Ground state of 20 particles with the inverse-cube repulsion 1/r³ in a 2D harmonic trap

20 identical classical particles move in 2 dimensions, each with the energy U = ρ²/2 at distance ρ from the centre. Each of the 190 pairs adds v = 1/r³, with r the straight-line distance. Enclose the lowest energy E₀ over all configurations.

Bounds are rounded outwards (lower ones down, upper ones up). Gaps come from the printed bounds.

The tangent in r² at r = 2.27 gives v ≥ 0.21372 − 0.024887r² (rounded outwards). As Σ_pairs r² ≤ 20 Σρ², each particle is left with U − 0.49774ρ² ≥ 0, and E₀ ≥ 40.6. A regular 20-gon at ρ = 2.6 has the distances 0.813, 1.607, 2.361, 3.056, 3.677, 4.207, 4.633, 4.945, 5.136, 5.2. Unrounded, they give v = 1.86, 0.241, 0.0760, 0.0350, 0.0201, 0.0134, 0.0101, 0.00827, 0.00738, 0.00711, with U = 3.38, so E₀ ≤ 113.1.

The best of 600 numerical descents (one mirror line), with its particles grouped by ρ, and with distances and energies from the unrounded positions:
particles | ρ | azimuths φ (°) | nearest r | ΣU | Σv within
1 | 5×10⁻⁵ | – | 1.27 | 1×10⁻⁹ | 0
7 | 1.27 to 1.3 | 26 77 128 180 232 283 334 | 1.1 to 1.13 | 5.81 | 6.30
12 | 2.39 to 2.57 | 0 30 59 90 120 150 180 210 240 270 301 330 | 1.26 to 1.29 | 36.85 | 7.00
Pairs between rows add 3.27 (1 with 2), 0.79 (1 with 3), 11.07 (2 with 3). The total, verified and rounded up, gives E₀ ≤ 71.10.

Let K(x, x′) = Σ_m K_m(ρ, ρ′) cos m(φ − φ′). If each K_m is a positive semidefinite form in a few functions of ρ, then Σ_ij K, with i = j included, is a sum of squares. Subtracting it and sharing the one-body terms among the pairs gives E₀ ≥ 190 min [v − 2K(x, x′) + W(x) + W(x′)] with W = [U − K(x, x)]/19. With functions adapted to the trial configuration above, a semidefinite program picks K at sampled positions, and the minimum is then bounded rigorously on small cells, and far out by the growth of U. Its dual, the relaxed optimum, is a pair distribution that no configuration need have. The table gives its (uncertified) particle count and mean ρ in zones cut midway between the rows above. Gaps are relative to 20a|v′(a)| = 30.0, with a = 1.26 the median nearest distance.
functions for m = 0, 1, … | relaxed optimum | lower bound | gap | seconds
3 2 1 1 1 | 0.38 at 0.25, 15.18 at 1.37, 4.44 at 2.55 | 52.9 | 61% | 6.6
4 3 2 2 1 1 1 | 1.39 at 0.1, 8.39 at 1.47, 10.22 at 2.2 | 62.63 | 28% | 6.8
6 4 4 3 3 2 2 1 1 1 | 1.24 at 0.32, 7.9 at 1.35, 10.86 at 2.45 | 69.42 | 5.6% | 7.5
7 6 5 5 4 4 4 3 3 2 2 2 1 1 1 | 1.6 at 0.42, 6.98 at 1.36, 11.42 at 2.49 | 70.76 | 1.1% | 9.8
10 8 8 7 7 6 6 5 5 4 4 4 3 3 2 2 2 2 1 1 1 | 1.24 at 0.24, 6.93 at 1.32, 11.83 at 2.48 | 70.91 | 0.63% | 36

A harmonic costs nothing on a thin ring where its own sum vanishes. On the trial's largest row, the unrounded angles give Σ_ij cos m(φ − φ′) = 5×10⁻⁶, 0.003, 1×10⁻⁶, 7×10⁻⁷, 0.03, 2×10⁻⁷, 0.06, 2×10⁻⁵, 3×10⁻⁵, 0.07, 0.0006, 143.4, 0.0008, 0.16 for m = 1 to 14. Of the best kernel's gap of 0.19 (with shares from unrounded values), 12% is the trial's Σ_ij K, led by m = 5 (5%). Passing from sampled positions to whole cells loses 61%, and the rest is pairs above the minimum.

The number n of particles with ρ < 0.625 is 1 in the trial and 1.21 in the best kernel's relaxed optimum. Adding up the table's zones by their means would give 1.24, but the cut runs through a zone. Once n is fixed, pairs with two, one or no particles there can have separate minima. For n = 1 a new kernel gives 19 × 0.37326 + 171 × 0.37347 ≥ 70.95. One more kernel is made for n = 0 and one for n = 2 to 20 together (105 s in all), and each n takes the best bound from any kernel, the earlier ones included:
n | E, at least
0 | 71.12
1 | 70.95
2 | 71.02
3 | 71.19
4 to 20 | 71.37
Bounds above 71.10 rule out all but n = 1 and 2 for a ground state. In all, 70.95 ≤ E₀ ≤ 71.10, a gap of 0.50% against the tangent's 102%.